Density-matrix conditions for a C₁₂H₁₂ cation with one pentagon in the Hubbard model

The neutral parent is C₁₂H₁₂, with the SMILES [CH2]C([CH2])=C(C=C)C=C1C=CC=C1. Its 12 carbons, numbered in that order, have one π orbital each, and the 12 bonds are 1–2–3, 4–5–6, 7–8–9–10–11–12, 2–4, 4–7 and 8–12. The Hamiltonian is H = −t Σ hᵢⱼ + U Σ nᵢ↑nᵢ↓, where hᵢⱼ = Σσ (c†ᵢσ cⱼσ + h.c.) hops along a bond. Here t = 1 and U = 2, so energies are in units of t.

We bound E₀, the lowest energy of this finite lattice model with 11 π electrons and any spin, by minimizing ⟨H⟩ under conditions that every two-electron density matrix obeys. The dual solutions are verified in interval arithmetic.

Bounds are rounded outwards (lower ones down, upper ones up). Gaps, gains and their percentages come from the printed numbers.

The Hückel levels are −2.241, −1.951, −1.233, −1, −0.618, −0.280, 0, 0.580, 1.197, 1.618, 1.755 and 2.174, so 11 free electrons leave an open shell, with one in the orbital at −0.280. The best determinant found, with Sᶻ = 3/2, gives E₀ ≤ −9.395 and a Lanczos vector of spin 1/2 over 731,808 determinants gives E₀ ≤ −10.099, a correlation energy of 0.704.

Averaged over spin rotations and the four permutations of the atoms that preserve H, the one- and two-electron density matrices have 2415 distinct entries, which fix ⟨H⟩ and are tied by ⟨Σnᵢ⟩ = 11 and ⟨c†c(Σnᵢ − 11)⟩ = 0. Condition D asks for ⟨A†A⟩ ≥ 0 for every combination A of products cc, which gives blocks of 78 singlet and 66 triplet pairs. Alone, it lets all 55 electron pairs take the ground state of two electrons with the one-body terms divided by 10. That energy is at least −0.4227 for a singlet and −0.4193 for a triplet, so E₀ ≥ 55×(−0.4227) = −23.2485. This puts 8.40 electrons in one orbital.

Q does the same for c†c†, and G for c†c less a constant, with 144 charge and 144 spin operators. T1 and T2 ask for ⟨A†A + AA†⟩ ≥ 0 with A made of ccc or of c†cc, in which three-electron terms cancel. Here their terms lie on at most two atoms or on one of the 15 connected triples. Symmetry splits the blocks further.

conditions | largest block | seconds | E₀ ≥ | gap/correlation energy
DQ | 49 | 7.4 | −11.886 | 254%
DG | 86 | 18 | −10.491 | 56%
DQG | 86 | 22 | −10.403 | 43%
DQG + T1 | 97 | 27 | −10.349 | 36%
DQG + T2 terms within a bond | 86 | 21 | −10.403 | 43%
DQG + T2 terms on any two atoms | 240 | 33 | −10.368 | 38%
DQG + T1 + T2 | 300 | 50 | −10.271 | 24%

The optima found violate the missing conditions by these lowest eigenvalues, for A with a unit vector of coefficients over distinct products of spin orbitals.

optimum | Q (singlet, triplet) | G (charge, spin) | T1 (spin ½, 3/2) | T2 (spin ½, 3/2)
D | −4.4, −4.4 | −20, −38 | −3.3, −2.0 | −16, −16
DQ | imposed | −0.32, −0.34 | −0.070, −0.031 | −0.39, −0.35
DG | −0.13, −0.0099 | imposed | −0.063, −0.014 | −0.071, −0.016
DQG | imposed | imposed | −0.014, −0.0079 | −0.015, −0.014
DQG + T1 | imposed | imposed | imposed | −0.012, −0.013

A most violated T2 operator at the DQG optimum has 11%, 76% and 13% of its weight on one, two and three atoms. Of the 0.132 that T1 and T2 gain together, T1 alone brings 41% and T2 within bonds 0%. Taking one block out of DQG lowers its unrounded bound by 0.270 for G's spin block, 0.164 for D's singlets, 0.083 for Q's singlets, 0.057 for G's charge block, 0.013 for D's triplets and 0.002 for Q's triplets. Some of the uncertified optimal moments compare with the symmetry-averaged trial state's as follows.

moment | DQ | DQG | all five | trial state
⟨n₁⟩ | 0.850 | 0.878 | 0.892 | 0.930
⟨n₂⟩ | 0.913 | 0.930 | 0.932 | 0.944
⟨n₄⟩ | 0.876 | 0.866 | 0.846 | 0.754
⟨n₅⟩ | 0.928 | 0.935 | 0.930 | 0.909
⟨n₆⟩ | 0.897 | 0.889 | 0.876 | 0.808
⟨n₁↑n₁↓⟩ | 0.015 | 0.053 | 0.062 | 0.077
⟨n₂↑n₂↓⟩ | 0.059 | 0.142 | 0.155 | 0.167
⟨n₄↑n₄↓⟩ | 0.034 | 0.106 | 0.115 | 0.102
⟨n₅↑n₅↓⟩ | 0.060 | 0.134 | 0.142 | 0.141
⟨n₆↑n₆↓⟩ | 0.037 | 0.082 | 0.087 | 0.079
⟨h₁₂⟩ | 1.191 | 1.149 | 1.141 | 1.142
⟨h₂₄⟩ | 0.731 | 0.824 | 0.865 | 0.859
⟨h₄₅⟩ | 0.928 | 0.975 | 0.974 | 0.985
⟨h₄₇⟩ | 1.079 | 1.053 | 1.058 | 0.988
⟨h₅₆⟩ | 1.542 | 1.475 | 1.493 | 1.516
⟨S₁·S₂⟩ | −0.560 | −0.254 | −0.232 | −0.223
⟨S₂·S₄⟩ | −0.198 | −0.109 | −0.110 | −0.089
⟨S₄·S₅⟩ | −0.331 | −0.162 | −0.142 | −0.120
⟨S₄·S₇⟩ | −0.427 | −0.179 | −0.168 | −0.123
natural occupation 5 | 1.636 | 1.480 | 1.551 | 1.858
natural occupation 6 | 0.663 | 0.782 | 0.841 | 1.000
natural occupation 7 | 0.636 | 0.700 | 0.581 | 0.174

As U varies, the first three rungs give these lower bounds.

U | best determinant | trial spin | E₀ ≤ | DQ | DG | DQG | last gap/correlation energy
−4 | −26.404 | 1/2 | −27.958 | −220.924 | −29.243 | −29.160 | 77%
1 | −11.757 | 1/2 | −11.951 | −12.670 | −12.051 | −12.022 | 37%
2 | −9.395 | 1/2 | −10.099 | −11.886 | −10.491 | −10.403 | 43%
4 | −6.273 | 1/2 | −7.688 | −11.077 | −8.684 | −8.530 | 60%
8 | −3.921 | 1/2 | −5.393 | −10.348 | −7.251 | −6.935 | 105%
16 | −2.860 | 3/2 | −3.870 | −9.807 | −6.515 | −5.980 | 209%